Using the spin of an open shell in a 2-RDM bound: 7 electrons in 6 orbitals of the radical [O]C#CCC=O with its C5–O6 bond stretched to 1.70 Å

The radical C₄H₃O₂ (SMILES [O]C#CCC=O, with its heavy atoms numbered from the left), with its C5–O6 bond stretched from 1.19 to 1.70 Å. Its heavy atoms lie in the xy plane. Bond lengths in Å: C4–C5 1.52. We keep 7 electrons in 6 localized ROHF/6-31G orbitals of the doublet, and freeze the other 36. Filled in the mean field: 1 = σ(C4–C5), 2 = p(O6), 3 = πz(C5–O6). Half filled: 4 = p(O1) − p(C3). Empty: 5 = πz*(C5–O6), 6 = σ*(C4–C5).

H = Σ h_pq E_pq + ½ Σ (pq|rs)(E_pq E_rs − δ_qr E_ps), where E_pq = a_p†a_q + b_p†b_q, and a and b annihilate up and down electrons. Our bounds are for this finite model, defined by these rounded integrals, with h_pq = h_qp, (pq|rs) = (qp|rs) = (rs|pq) and all others zero. Repulsion integrals under 3 were replaced by their mean field. All energies are in millihartree.
h11 = −2755, h22 = −3072, h33 = −2963, h44 = −1536, h55 = −2347, h66 = −1806, h12 = 35, h14 = 68, h16 = 130, h24 = −26, h26 = 76, h35 = 265, h46 = −96
(11|11) = 680, (11|22) = 238, (11|33) = 261, (11|44) = 241, (11|55) = 459, (11|66) = 620, (22|22) = 761, (22|33) = 626, (22|44) = 161, (22|55) = 344, (22|66) = 243, (33|33) = 636, (33|44) = 160, (33|55) = 377, (33|66) = 263, (44|44) = 441, (44|55) = 186, (44|66) = 241, (55|55) = 546, (55|66) = 454, (66|66) = 615
(13|13) = 4, (14|14) = 12, (15|15) = 30, (16|16) = 150, (23|23) = 32, (25|25) = 6, (26|26) = 6, (35|35) = 95, (36|36) = 3, (46|46) = 10, (56|56) = 27
(11|12) = 10, (11|14) = −49, (11|16) = −3, (11|26) = 20, (11|35) = 76, (11|46) = 35, (22|12) = −6, (22|14) = −10, (22|16) = −35, (22|24) = 11, (22|26) = −47, (22|35) = −147, (22|46) = 10, (33|12) = −6, (33|14) = −14, (33|16) = −43, (33|24) = 9, (33|26) = −33, (33|35) = −136, (33|46) = 13, (44|14) = 29, (44|16) = 22, (44|24) = −3, (44|26) = 5, (44|35) = 10, (44|46) = −28, (55|12) = −3, (55|14) = −40, (55|16) = −102, (55|24) = 3, (55|26) = 3, (55|35) = 60, (55|46) = 37, (66|12) = 9, (66|14) = −41, (66|16) = 10, (66|26) = 20, (66|35) = 73, (66|46) = 32
(12|16) = 8, (13|15) = 10, (13|36) = −3, (13|56) = −9, (14|16) = 18, (14|35) = −10, (14|46) = −9, (15|36) = −8, (15|45) = −6, (15|56) = −26, (16|26) = 6, (16|35) = −22, (16|46) = −20, (23|25) = −13, (24|35) = −3, (26|35) = 18, (35|46) = 9, (36|56) = 8, (45|56) = 6

How cheaply can we narrow the window on the energy E of the lowest doublet, and how much comes from its spin alone? The variational 2-RDM (two-electron reduced density matrix) lower bound, or bootstrap, is a semidefinite program. Its unknowns are the one- and two-body moments (expectation values), and it minimizes ⟨H⟩ under conditions that the true state meets. The moments that it finds, the minimizer, need not be those of any state. They can be taken real, and averaged over spin rotations and the changes of orbitals' signs that leave H unchanged. For an open shell, averaging over rotations makes the program smaller but the bound weaker. We start with the sum rules ⟨N⟩ = 7, ⟨E_pq N⟩ = 7⟨E_pq⟩ and ⟨S²⟩ = ¾, and with ⟨O†O⟩ ≥ 0 for every O that removes two electrons (the P condition), adds two (Q) or moves one (G). Our plan from the start is to take the state with Sz = S in place of the average over rotations. In the first step we compare that with some cheap conditions, and then we set a target for the gap. At each later step we try further conditions, going on to larger ones, up to a limit, if none gains much. We shortlist them by their results, and from that list keep the cheapest that meets the target, or else the cheapest that gains at least nine tenths as much as the best.

For orbital 1, say, α1 = a1†a1, β1 = b1†b1, α1′ = 1 − α1, n1 = E11, m1 = 2 − n1, S1 is its spin, and z1 and s1 project on zero and single occupation. A configuration lists the number of electrons in each orbital. The upper bound comes from a trial state, here the lowest doublet eigenvector, at −11530.089. Its main configurations, with their weights rounded down, are 222100 94.7%, 220120 2.2%, 221110 1.9%, 022102 0.61%, 121111 0.13%, 211111 0.07%. Numbers are computed in floating point unless they are called proved. Proved bounds are rounded outwards. Unproved energies and gains can be off by 1 in their last digit, as we round them so that they add up. Working uses the printed numbers, an expectation value given without working uses the unrounded moments, and a 0 may be a small number rounded.

Step 1. P, Q and G give −11534.610, which leaves a gap of 4.521. We show a few of the moments, rounded, in units of 10⁻⁴. We mostly pick ones that differ a lot from the trial state's, or that a test below depends on.
moment | meaning | trial state | minimizer
z1 | σ(C4–C5) empty | 70 | 92
m1n5 | holes in σ(C4–C5) times electrons in πz*(C5–O6) | 47 | 253
m1n6 | holes in σ(C4–C5) times electrons in σ*(C4–C5) | 282 | 352
S1·S4 | spin correlation of σ(C4–C5) and orbital 4 | 0 | −82
S3·S4 | spin correlation of πz(C5–O6) and orbital 4 | −3 | 70
S4·S5 | spin correlation of orbital 4 and πz*(C5–O6) | 3 | 80
E61² | a pair from σ(C4–C5) to σ*(C4–C5) | −1595 | −1758
Against the trial state, the minimizer changes the terms of H that move no electrons by +6.77. Among the others, it saves most on moving a pair from σ(C4–C5) to σ*(C4–C5) (−2.44), then an electron from πz(C5–O6) to πz*(C5–O6) (−2.38), then two electrons from p(O6) and πz(C5–O6) to πz*(C5–O6) and σ*(C4–C5) (−1.32).

In this step we search separately for inequalities that involve the total spin, and reserve up to two numbered tests for them, even if other kinds of test promise more. To find the other numbered tests, we scan thousands of simple inequalities and equations at the minimizer, and pick a few that it breaks, favouring short ones with a large estimated gain.

(1) Let T = S3 + S5, the spin of πz(C5–O6) and πz*(C5–O6), and R = S − T. They must couple to spin ½, so T·S = ½(S² + T² − R²) is 0 if T² = 0, and otherwise has these ranges: T² = ¾, −¼ to ¾; T² = 2, −½ to 1. So T² − T·S ≥ 0.
⟨T·R⟩ = ⟨S1·S3 + S2·S3 + S3·S4 + S3·S6 + S1·S5 + S2·S5 + S4·S5 + S5·S6⟩ = −18 + 0 + 70 + 1 + 10 + (−2) + 80 + (−2) = 139
With T·S = T² + T·R, ⟨T² − T·S⟩ = ⟨−T·R⟩ = −139, which is impossible. The trial state gives 10.6.

(2) While σ(C4–C5) holds one electron, the other orbitals have spin 0 or 1, to make ½ in all. Then S1·S = ½(S² + S1² − (S − S1)²) is ¾ or −¼. So S1·S ≥ −¼ s1.
⟨S1·S⟩ = ⟨¾ s1 + S1·S2 + S1·S3 + S1·S4 + S1·S5 + S1·S6⟩ = ¾(14) + 1 + (−18) + (−82) + 10 + (−1) = −79.5
⟨¼ s1 + S1·S⟩ = ¼(14) + (−79.5) = −76, which is impossible. The trial state gives 13.9.

(3) X = β5 + β6 − α1′ takes integer values, so X(X − 1) ≥ 0.
⟨½X(X − 1)⟩ = ⟨α1′ − α1′β5 − α1′β6 + β5β6⟩ = 99 − 67 − 88 + 29 = −27, which is impossible. The trial state gives 7.3. Mixing in 27/34.3 ≈ 79% of the trial state would repair it, so alone it can close at most that much of the gap.

Erdahl's T1 condition is ⟨O†O + OO†⟩ ≥ 0 for any sum O of products of three annihilators. The three-body terms cancel. T2 is like T1, but for products of a creator followed by two annihilators. T2′ extends T2 by letting each of its two squares add its own single annihilators, on any of the same orbitals, to O. Three sets in braces give the orbitals for each of O's three factors. Doublet or quartet limits O to that spin.
A condition's cost is its number of Lagrange multipliers: one for an equation or inequality, and r(r + 1)/2 for each spin block with r rows, which makes 2034 for P, Q and G. Its least eigenvalue is that of its matrix at the current minimizer, in the moments' units, with a row for each distinct product of operators. Its gain is the rise in the bound when we add it and solve again.
Instead of averaging over rotations, we can take the member |ψ⟩ of the multiplet with Sz = S. Its up and down moments are then separate unknowns, the sum rules say that N↑ − 4, N↓ − 3 and S₊ = Σ a_p†b_p annihilate it, and each block has one change in Sz instead of one spin.
To search for good orbitals for a type of condition, we estimate the gains of many choices, solve with up to three of the most promising, and list the best. Other candidates may just take the orbitals of a numbered test. In all we solve with 13 conditions, and list 9.
condition | cost | least eigenvalue | gain
(1) alone | 1 | – | 0.165
(3) alone | 1 | – | 0.335
(2) for every choice of orbitals | 6 | – | 0.248
(1) for every choice of orbitals | 15 | – | 0.168
quartet T1 | 210 | −52 | 1.326
T2 on {1,3,5}†{1,4,6}{1,4,6} | 423 | −57 | 1.478
doublet T2 on {3,5}†{1,2,4}{1,2,4,6} | 465 | −60 | 1.638
T2′ on {1,3,5}†{1,4,6}{3,4,6} | 1549 | −58 | 1.842
P, Q and G for Sz = S | 5772 | – | 2.112
Taking Sz = S gains most in this table, but we put a low cap on the others' cost. Adding all of T1 instead would gain 3.811 at a cost of 2695. As planned, we take Sz = S from now on, and the gap falls to 2.409. We set a target of 0.3.

Step 2.
moment | meaning | trial state | minimizer
m1m3 | holes in σ(C4–C5) times holes in πz(C5–O6) | 31 | 118
m1n5 | holes in σ(C4–C5) times electrons in πz*(C5–O6) | 47 | 157
α4 − β4 | spin density of orbital 4 | 9986 | 9919
α5 − β5 | spin density of πz*(C5–O6) | 5 | 33
E61² | a pair from σ(C4–C5) to σ*(C4–C5) | −1595 | −1698

The negative eigenvalues of the whole T1 matrix, over spin orbitals, add up to −580 in those units, with most weight on products of the orbitals 156 (25%), 136 (8%), 234 (7%) and 146 (5%). Those of T2 add up to −2885, led by 3†16 (7%), 1†15 (4%), 5†16 (4%) and 1†13 (4%).

(4) In a doublet, the spins of orbital 4 and πz*(C5–O6) are correlated equally along every axis, since S4·S5 − 3 S4z S5z has spin 2, which can't couple ½ to ½.
⟨S4·S5 − 3 S4z S5z⟩ = ⟨−½ α4α5 + ½ β4α5 + ½ α4β5 − a4†b5†b4a5 − ½ β4β5⟩ = −½(380) + ½(47) + ½(365) − 5 − ½(36) = −7, which is impossible.

(5) This tests the amplitude for moving two electrons from σ(C4–C5) and πz*(C5–O6) to πz(C5–O6) and σ*(C4–C5) with the T1 operators u = b1a5b6, v = b1b4a5 and w = b3a6b6, writing (u,v) for ⟨u†v + vu†⟩.
(u,u) = ⟨β1α5β6 + β1′α5′β6′⟩ = ⟨β1′ − β1′α5 − β1′β6 + α5β6⟩ = 98 − 58 − 85 + 35 = −10, which is already impossible
(v,v) = ⟨β1β4α5 + β1′β4′α5′⟩ = ⟨β1′ − β1′β4 − β1′α5 + β4α5⟩ = 98 − 40 − 58 + 47 = 47
(w,w) = ⟨β3α6β6 + β3′α6′β6′⟩ = ⟨β3′ − β3′α6 − β3′β6 + α6β6⟩ = 373 − 22 − 18 + 77 = 410
(u,v) = ⟨b6†b4β1′ − b6†b4α5⟩ = 21 − 9 = 12
(u,w) = ⟨a6†b3†b1a5⟩ = 53
(v,w) = 0
For O = 9u − 2v − w, (O,O) = 81(−10) + 4(47) + 410 − 36(12) − 18(53) + 4(0) = −1598, which is impossible. The trial state gives 482.

(6) This tests the amplitude for moving two electrons from σ(C4–C5) and πz*(C5–O6) to πz(C5–O6) and σ*(C4–C5) with the T2 operators u = b3†b1b6, v = a5†a6b6 and w = b5†b4b6.
(u,u) = ⟨β1β3′β6 + β1′β3β6′⟩ = ⟨β1′ − β1′β3′ − β1′β6 + β3′β6⟩ = 98 − 40 − 85 + 18 = −9, which is already impossible
(v,v) = ⟨α5′α6β6 + α5α6′β6′⟩ = ⟨α5 − α5α6 − α5β6 + α6β6⟩ = 404 − 33 − 35 + 77 = 413
(w,w) = ⟨β4β5′β6 + β4′β5β6′⟩ = ⟨β5 − β4β5 + β4β6 − β5β6⟩ = 371 − 36 + 25 − 19 = 341
(u,v) = ⟨a6†b3†b1a5⟩ = 53
(u,w) = ⟨b1†b5†b4b3⟩ = 44
(v,w) = ⟨a6†b5†b4a5⟩ = 4
For O = 8u − v − w, (O,O) = 64(−9) + 413 + 341 − 16(53) − 16(44) + 2(4) = −1366, which is impossible. The trial state gives 919.

Braces limit O to some orbitals. We can ask that a few orbitals have a positive reduced density matrix, with only the electron numbers and spins that the other orbitals can complete. Its higher moments are new unknowns, shared with any other condition on those orbitals. Spin-resolved P, Q and G count only the part of O|ψ⟩ whose spin equals its Sz = M ≥ 0. With O′ = [S₊, O] and O″ = [S₊, O′], its squared norm is ⟨O†O⟩ − ⟨O′†O′⟩/(2M + 2) + ⟨O″†O″⟩/(2(2M + 2)(2M + 3)). The quadrupole sum rules say that all two-body operators of spin 2 have zero expectation in a doublet. A triangle inequality says that the probabilities of an occupation pattern on three spin orbitals and of its opposite have a nonnegative sum.
We solve with 15 conditions, and list 12.
condition | cost | least eigenvalue | gain
(5) with any coefficients | 6 | −19 | 0.133
T2 on {1,5} | 116 | −13 | 0.040
quadrupole sum rules | 120 | – | 0.099
T2 on {3,5}†{1}{1,2,6} | 230 | −27 | 0.336
T2 on {3,5}†{6}{1,4,6} | 230 | −29 | 0.403
T1 on {1,3,5,6} | 620 | −30 | 0.821
spin-resolved P | 786 | −2.0 | 0.020
spin-resolved Q | 786 | −5.5 | 0.047
density matrices of {1,2,6}, {1,3,6}, {1,4,6} and {1,5,6} | 872 | – | 1.385
all triangle inequalities | 880 | −14 | 0.060
T1 on {1,3}{5,6}{1,3,4,5,6} | 1128 | −33 | 1.140
spin-resolved G | 3294 | −8.7 | 0.181
We keep the density matrices of {1,2,6}, {1,3,6}, {1,4,6} and {1,5,6}, and the gap falls to 1.024.

Step 3.
moment | meaning | trial state | minimizer
m1m3 | holes in σ(C4–C5) times holes in πz(C5–O6) | 31 | 72
m1n5 | holes in σ(C4–C5) times electrons in πz*(C5–O6) | 47 | 96
α4 − β4 | spin density of orbital 4 | 9986 | 9957
α5 − β5 | spin density of πz*(C5–O6) | 5 | 19
E53 | an electron from πz(C5–O6) to πz*(C5–O6) | 1617 | 1631

The negative eigenvalues of T1 add up to −219, led by 156 (21%), 136 (11%), 135 (8%) and 356 (6%). Those of T2 add up to −1078, led by 3†16 (6%), 5†16 (5%), 6†56 (4%) and 6†36 (4%).

(7) In a doublet, the spins of σ(C4–C5) and orbital 4 are correlated equally along every axis, since 3 S1z S4z − S1·S4 has spin 2, which can't couple ½ to ½.
⟨3 S1z S4z − S1·S4⟩ = ⟨−½ α1′α4 + ½ β1′α4 + ½ α1′β4 + a1†b4†b1a4 − ½ β1′β4⟩ = −½(82) + ½(91) + ½(10) + (−1) − ½(24) = −3.5, which is impossible.

We solve with 15 conditions, and list 10.
condition | cost | least eigenvalue | gain
T2 on {1,2} | 116 | 7.2 | 0.000
quadrupole sum rules | 120 | – | 0.072
T1 on {3,5}{3,5}{1,4,5,6} | 318 | −12 | 0.142
T2 on {1,2,4,6}†{3,5}{3,5} | 440 | −8.1 | 0.082
T1 on {1,3,5,6} | 620 | −12 | 0.173
spin-resolved Q | 786 | −2.2 | 0.019
spin-resolved P | 786 | −1.4 | 0.007
T1 on {1,3}{5,6}{1,3,4,5,6} | 1128 | −13 | 0.284
T2′ on {3,5}†{1,4,6}{1,4,6} | 1232 | −12 | 0.124
spin-resolved G | 3294 | −2.2 | 0.051
We keep T1 on {1,3}{5,6}{1,3,4,5,6}, and the gap falls to 0.740.

Step 4. The unit is now 10⁻⁵.
moment | meaning | trial state | minimizer
m2 | holes in p(O6) | 106 | 229
α3 − β3 | spin density of πz(C5–O6) | −47 | 46
α4 − β4 | spin density of orbital 4 | 99856 | 99658
S4·S5 | spin correlation of orbital 4 and πz*(C5–O6) | 34 | −47
E53 | an electron from πz(C5–O6) to πz*(C5–O6) | 16171 | 16417
Against the trial state, the minimizer changes the terms of H that move no electrons by +1.68. Among the others, it saves most on moving an electron from πz(C5–O6) to πz*(C5–O6) (−0.46), then two electrons from p(O6) and πz(C5–O6) to πz*(C5–O6) and σ*(C4–C5) (−0.42), then an electron from σ(C4–C5) to σ*(C4–C5) (−0.27).

The negative eigenvalues of T1 add up to −1396, led by 156 (19%), 136 (8%), 146 (7%) and 126 (5%). Those of T2 add up to −7080, led by 3†16 (6%), 6†56 (5%), 6†36 (4%) and 5†16 (4%).

(8) In a doublet, the spins of σ(C4–C5) and p(O6) are correlated equally along every axis, since S1·S2 − 3 S1z S2z has spin 2, which can't couple ½ to ½.
⟨S1·S2 − 3 S1z S2z⟩ = ⟨−½ α1′α2′ + ½ β1′α2′ + ½ α1′β2′ − a1†b2†b1a2 − ½ β1′β2′⟩ = −½(18) + ½(20) + ½(41) − 5 − ½(75) = −21, which is impossible.

We solve with 24 conditions, and list 12. From a long list like this one we also drop some at random, but never the best of all.
condition | cost | least eigenvalue | gain
T2 on {1,2} | 116 | 64 | 0.000
quadrupole sum rules | 120 | – | 0.054
T1 on {1,3,5,6} | 620 | −16 | 0.017
spin-resolved Q | 786 | −15 | 0.015
spin-resolved P | 786 | −15 | 0.003
density matrices of {1,3,5}, {2,4,6}, {3,4,5} and {3,5,6} | 872 | – | 0.059
T1 on {1,3,4,5,6} | 2660 | −73 | 0.182
spin-resolved G | 3294 | −25 | 0.048
T2 on {1,3,5,6}†{1,3,5}{3,5,6} | 7080 | −34 | 0.031
all of T1 | 8610 | −95 | 0.582
T2 on {1,3,5,6}†{1,3,5}{1,2,3,5,6} | 15852 | −71 | 0.173
T2′ on {1,3,5,6}†{1,3,5}{1,2,3,5,6} | 18362 | −88 | 0.264
The last addition has cut the gain of T1 on {1,3,5,6} from 0.173 to 0.017. We keep all of T1, and the gap falls to 0.158.

That meets the target. All three spin-resolved conditions and the quadrupole sum rules, in place of our additions, would leave 2.064. Leaving out each addition in turn would lose 0.002, 0.000 and 0.582. So T1 on {1,3}{5,6}{1,3,4,5,6}, the costliest that the target can spare, could now be dropped, which would save 1128 and leave a gap of 0.158. For comparison, P, Q and G for Sz = S would leave 0.160 with all of T1 at a cost of 8610, or 0.004 with all of T2′ at a cost of 109632.

For the conditions that we kept, the Lagrange multipliers write H as a constant plus terms with nonnegative expectation values (a sum-of-squares certificate, too long to print). Rounding them and the trial state, checking in exact arithmetic and rounding the result outwards proves −11530.248 ≤ E ≤ −11530.089.
Evaluating the certificate in the trial state shows where the remaining gap is, rounded so as to add up: 0.003 in P, 0.020 in Q, 0.073 in G, 0.003 in the density matrices of {1,2,6}, {1,3,6}, {1,4,6} and {1,5,6} and 0.059 in all of T1. The other condition has under 0.001.